Casimir inequalities for a spin-½ Heisenberg strip with three sites, one square and four hexagons per cell

Each cell n ∈ ℤ has spins aₙ, bₙ and cₙ of length ½ (ħ = 1), and

H = Σₙ [2 (aₙ·bₙ + bₙ·cₙ₊₁) + aₙ·cₙ + bₙ·bₙ₊₁ + cₙ·aₙ₊₂].

Bound the ground-state energy per cell, e, in exact rationals by adding angular momenta.

Bounds and percentage ranges are rounded outwards (lower ends down, upper ends up). The gap and percentages come from the printed bounds.

Averaged over n, let x = ⟨aₙ·bₙ + bₙ·cₙ₊₁⟩/2, y = ⟨aₙ·cₙ⟩, z = ⟨bₙ·bₙ₊₁⟩ and u = ⟨cₙ·aₙ₊₂⟩, so that e = 4x + y + z + u. A block here is two groups of spins, with one coupling inside each and one between them. The pairs in a group of total length A add up to [A(A + 1) − Σs(s + 1)]/2, and groups of lengths A ≥ B have a scalar product in [−B(A + 1), AB]. A block's lowest level, averaged over its images under the lattice's symmetries, is a linear inequality on the means, and a linear program combines these.

Single bonds give x ≥ −3/4, y ≥ −3/4, z ≥ −3/4 and u ≥ −3/4, so e ≥ −3 − 3/4 − 3/4 − 3/4 = −21/4 = −5.25.

Blocks of three spins:
- b₁·(a₁ + c₂) ≥ −½×(1 + 1), so x ≥ −1/2 (the last optimum had −3/4).
- a₁·(b₁ + c₁) ≥ −½×(1 + 1), so x + y ≥ −1 (was −3/2).
- a₃·(c₁ + b₃) ≥ −½×(1 + 1), so x + u ≥ −1 (was −3/2).
- b₂·(b₁ + b₃) ≥ −½×(1 + 1), so z ≥ −1/2 (was −3/4).
Then e = 2x + (x + y) + (x + u) + z ≥ −1 − 1 − 1 − 1/2 = −7/2 = −3.5. An optimal point is x = −1/2, y = −1/2, z = −1/2, u = −1/2.

Blocks of four spins:
- a₃·(c₁ + b₃ + c₃) ≥ −½×(3/2 + 1), so x + y + u ≥ −5/4 (was −3/2).
- b₁·(a₁ + b₂ + c₂) ≥ −½×(3/2 + 1), so 2x + z ≥ −5/4 (was −3/2).
Then e = x + (x + y + u) + (2x + z) ≥ −1/2 − 5/4 − 5/4 = −3. An optimal point is x = −1/2, y = −1/2, z = −1/4, u = −1/4. Such blocks of five or six gain nothing in x, y, z and u alone.

All two-group blocks of up to six among nine consecutive spins (ordered a₁, b₁, c₁, a₂, …), with 17 unknowns, stay at −3.

From above, take products of blocks in which two groups at full length are coupled to their least total spin. The projection theorem gives the moments, and a bond between blocks has their product. Periods of 1, 2 and 3 cells were searched.
- Single spins, repeated every two cells: point a₁, b₂, c₂ up and b₁, c₁, a₂ down. Then x = −1/4, y = −1/4, z = −1/4 and u = −1/4, so e ≤ −7/4 = −1.75.
- Pairs, repeated every two cells: couple a₁ with c₁ to a singlet, so that ⟨a₁·c₁⟩ = −3/4; likewise b₁ with c₂; likewise a₂ with b₂. Then x = (2×0 − 2×3/4)/4 = −3/8, y = (−3/4 + 0)/2 = −3/8, z = 0 and u = 0, so e ≤ −15/8 = −1.875.
- Up to five spins, repeated every two cells: couple a₁ + c₂ (spin 1) with b₁ to total spin ½, pointing up, so that, for example, ⟨a₁·b₁⟩ = −1/2, ⟨aᶻ₁⟩ = 1/3 and ⟨bᶻ₁⟩ = −1/6; likewise a₂ + c₃ with b₂, pointing down. Then x = −1/2, y = −1/9, z = −1/36 and u = −1/9, so e ≤ −9/4 = −2.25.

Numerically, locally translation-invariant density matrices on 11 spins certify e ≥ −2.705 (2 s for the best cluster tried), and a matrix-product state of bond dimension 32 certifies e ≤ −2.585 (1 s). The gap between the rational bounds −3 and −9/4 is 0.750, about 29% of |e| ≈ 2.585. By the numerical bounds, the rational lower bound's own error is 39 to 56% of that gap.

The matrix-product state has x = −0.444, y = −0.334, z = −0.203 and u = −0.273 (uncertified). Its excess over −3, which includes its own error, is the sum of each inequality's slack times its multiplier:

inequality | slack | multiplier | product
x ≥ −1/2 | 0.056 | 1 | 0.056
x + y + u ≥ −5/4 | 0.199 | 1 | 0.199
2x + z ≥ −5/4 | 0.159 | 1 | 0.159

These products, from the rounded means, add up to 0.414.

With coupling J on the y, z and u bonds, e = 4x + Jy + Jz + Ju. Other blocks then matter too:
- b₂·(b₁ + a₂ + b₃ + c₃) ≥ −½×(2 + 1), so x + z ≥ −3/4.
- c₁·(a₁ + a₃) ≥ −½×(1 + 1), so y + u ≥ −1.

J | optimal x, y, z, u | e ≥
0 to 2 | −1/2, −1/4, −1/4, −1/2 | −2 − J
2 to 8 | −1/4, −1/4, −1/2, −3/4 | −1 − (3/2)J